Choosing moments to bound the energy of a star with 5 arms in the Hubbard model

The six sites have one orbital each, and the five bonds are 1–2, 1–3, 1–4, 1–5 and 1–6. The Hamiltonian is H = −t Σ hᵢⱼ + U Σ nᵢ↑nᵢ↓, where hᵢⱼ = Σσ (c†ᵢσ cⱼσ + h.c.) hops along a bond. Here t = 1 and U = 4, so energies are in units of t.

E₀ is the lowest energy of this finite lattice model with four electrons. Which of eight families of constraints raise a lower bound on it most cheaply?

Bounds are rounded outwards (lower ones down, upper ones up). Unless stated otherwise, gaps and percentages come from the printed numbers.

The one-electron levels are ±2.236 and 0 (four times), so four free electrons leave an open shell, with two in the four orbitals at 0, at a total of −4.47. With the interaction, the best determinant found, which breaks spin symmetry with |n↑ − n↓| up to 0.71, gives E₀ ≤ −3.0512, and a numerical eigenvector of spin 0 over 225 determinants gives E₀ ≤ −3.3729. Their difference, 0.3217, serves as the correlation energy.

A ground state makes the matrix ⟨A†B⟩ positive semidefinite for A, B in any list of operators, and has ⟨A†(Σnᵢ − 4)⟩ = 0, so the least ⟨H⟩ under these conditions is a lower bound. The first list has 1, cᵢσ, nᵢ, nᵢ↑nᵢ↓, cᵢ↑cᵢ↓, the spins Sᵢ and their adjoints. Averaging over spin rotations and the 120 permutations of the sites that preserve H leaves 17 unknown moments, and the bound is −4.4722, which up to rounding is no better than dropping the interaction. No state has the optimal moments found. They make site 1 empty, single and double with probabilities p₀ = 0.0002, p₁ = 0.9998 and p₂ = 0.0000, for which Cauchy–Schwarz limits √(⟨h₁₂⟩² + ⟨h₁₃⟩² + ⟨h₁₄⟩² + ⟨h₁₅⟩² + ⟨h₁₆⟩²) to √(8p₁)(√p₀ + √p₂) = 0.04, yet they have √(0.894² + 0.894² + 0.894² + 0.894² + 0.894²) = 2.00.

At site 1 the equations of motion are
  [c₁↑, H] = −c₂↑ − c₃↑ − c₄↑ − c₅↑ − c₆↑ + 4n₁↓c₁↑,
  [n₁↓c₁↑, H] = 4n₁↓c₁↑ − (n₁↓c₂↑ − S⁻₁c₂↓ + c†₂↓c₁↑c₁↓) − (n₁↓c₃↑ − S⁻₁c₃↓ + c†₃↓c₁↑c₁↓) − (n₁↓c₄↑ − S⁻₁c₄↓ + c†₄↓c₁↑c₁↓) − (n₁↓c₅↑ − S⁻₁c₅↓ + c†₅↓c₁↑c₁↓) − (n₁↓c₆↑ − S⁻₁c₆↓ + c†₆↓c₁↑c₁↓).
They suggest some of these eight candidates, each taken together with adjoints, spin-rotated images and i ↔ j:
- Hubbard operators: nᵢ↓cᵢ↑ on the 6 sites
- bond hops: c†ᵢσ cⱼσ′ on the 5 bonds
- spin-dressed electrons: Sᶻᵢcⱼ↑ + S⁻ᵢcⱼ↓ on the 5 bonds
- charge-dressed electrons: nᵢcⱼ↑ on the 5 bonds
- exchange operators: Sᵢ·Sⱼ on the 5 bonds
- spin-dressed Hubbard operators: Sᶻᵢ(nⱼ↓ − ½)cⱼ↑ + S⁻ᵢ(nⱼ↑ − ½)cⱼ↓ on the 5 bonds
- distant spin dressings: Sᶻᵢcₖ↑ + S⁻ᵢcₖ↓ on the 10 pairs i, k two bonds apart
- four-site density matrices: ρ ⪰ 0 on the 10 connected sets of four

Each round tries every candidate left. The table gives the share of the remaining gap that it closes, and in brackets the moments that it adds. Of those that close at least 2% and a third of the round's largest share, the best per added moment is kept. A row ends when its family is kept. We stop after six rounds. Figures for sets whose bounds aren't printed use unrounded values.

candidate | round 1 | round 2 | round 3 | round 4 | round 5 | round 6
Hubbard operators | 76% (5)
bond hops | 20% (8) | 24% (6) | 41% (4)
spin-dressed electrons | 0% (8) | 82% (7)
charge-dressed electrons | 55% (8) | 33% (7) | 66% (7) | 46% (5)
exchange operators | 0% (3) | 0% (3) | 0.2% (3) | 2% (3) | 0% (2) | 0% (2)
spin-dressed Hubbard operators | 0% (10) | 25% (7) | 28% (5) | 17% (5) | 23% (6) | 5% (10)
distant spin dressings | 0% (8) | 63% (7) | 43% (9) | 31% (8) | 49% (9)
four-site density matrices | 50% (195) | 70% (190) | 82% (183) | 71% (179) | 48% (174) | 31% (166)

round | added | moments | largest block | seconds for the kept set | E₀ ≥ | gap/correlation energy
1 | Hubbard operators | 22 | 6 | 0.03 | −3.6330 | 81%
2 | spin-dressed electrons | 29 | 10 | 0.05 | −3.4187 | 14%
3 | bond hops | 33 | 10 | 0.05 | −3.3999 | 8.4%
4 | charge-dressed electrons | 38 | 13 | 0.07 | −3.3874 | 4.5%
5 | distant spin dressings | 47 | 18 | 0.05 | −3.3803 | 2.3%
6 | four-site density matrices | 213 | 20 | 0.5 | −3.3780 | 1.6%

The spin-dressed electrons work together with the Hubbard operators: they raise the bound by under 0.001 in round 1, but by 0.2143 in round 2. Once the spin-dressed electrons are in, the gain from four-site density matrices falls from 0.183 to 0.037. Leaving one family out of the final set multiplies its gap by 33 (Hubbard operators), 1.32 (spin-dressed electrons), 1.00 (bond hops), 1.25 (charge-dressed electrons), 1.51 (distant spin dressings) and 1.45 (four-site density matrices).

Here are some uncertified moments of the optima found, beside the symmetry-averaged trial state's. Spin correlations are left out where the energy needn't fix them yet.

moment | round 1 | round 2 | round 6 | trial state
⟨n₁⟩ | 0.751 | 0.759 | 0.762 | 0.760
⟨n₂⟩ | 0.650 | 0.648 | 0.648 | 0.648
⟨n₁↑n₁↓⟩ | 0.085 | 0.093 | 0.093 | 0.094
⟨n₂↑n₂↓⟩ | 0.009 | 0.011 | 0.010 | 0.009
⟨h₁₂⟩ | 0.829 | 0.801 | 0.789 | 0.786
⟨S₁·S₂⟩ | – | −0.114 | −0.086 | −0.086

The mean occupations per one-electron orbital, each rounded on its own, are:

level | round 1 | round 2 | round 6 | trial state
−2.236 | 1.888 | 1.840 | 1.804 | 1.798
0.000 | 0.519 | 0.528 | 0.539 | 0.541
2.236 | 0.034 | 0.048 | 0.040 | 0.040

With the multipliers checked in interval arithmetic, the families kept give −3.3780 ≤ E₀ ≤ −3.3729. For other values of U, here is the bracket with the first list and Hubbard operators, and the share of it that one more family closes.

U | −8 | −2 | 1 | 2 | 8 | 16
E₀ ≤ | −17.403 | −7.236 | −4.051 | −3.751 | −3.016 | −2.763
E₀ ≥ | −17.884 | −7.543 | −4.195 | −3.966 | −3.348 | −3.226
bond hops | 58% | 38% | 22% | 24% | 24% | 15%
spin-dressed electrons | 11% | 12% | 71% | 75% | 93% | 95%
charge-dressed electrons | 92% | 72% | 21% | 24% | 57% | 74%
exchange operators | 0% | 0% | 0% | 0% | 0% | 0%
spin-dressed Hubbard operators | 14% | 8% | 5% | 9% | 67% | 87%
distant spin dressings | 5% | 19% | 59% | 64% | 43% | 23%
four-site density matrices | 82% | 84% | 68% | 70% | 67% | 58%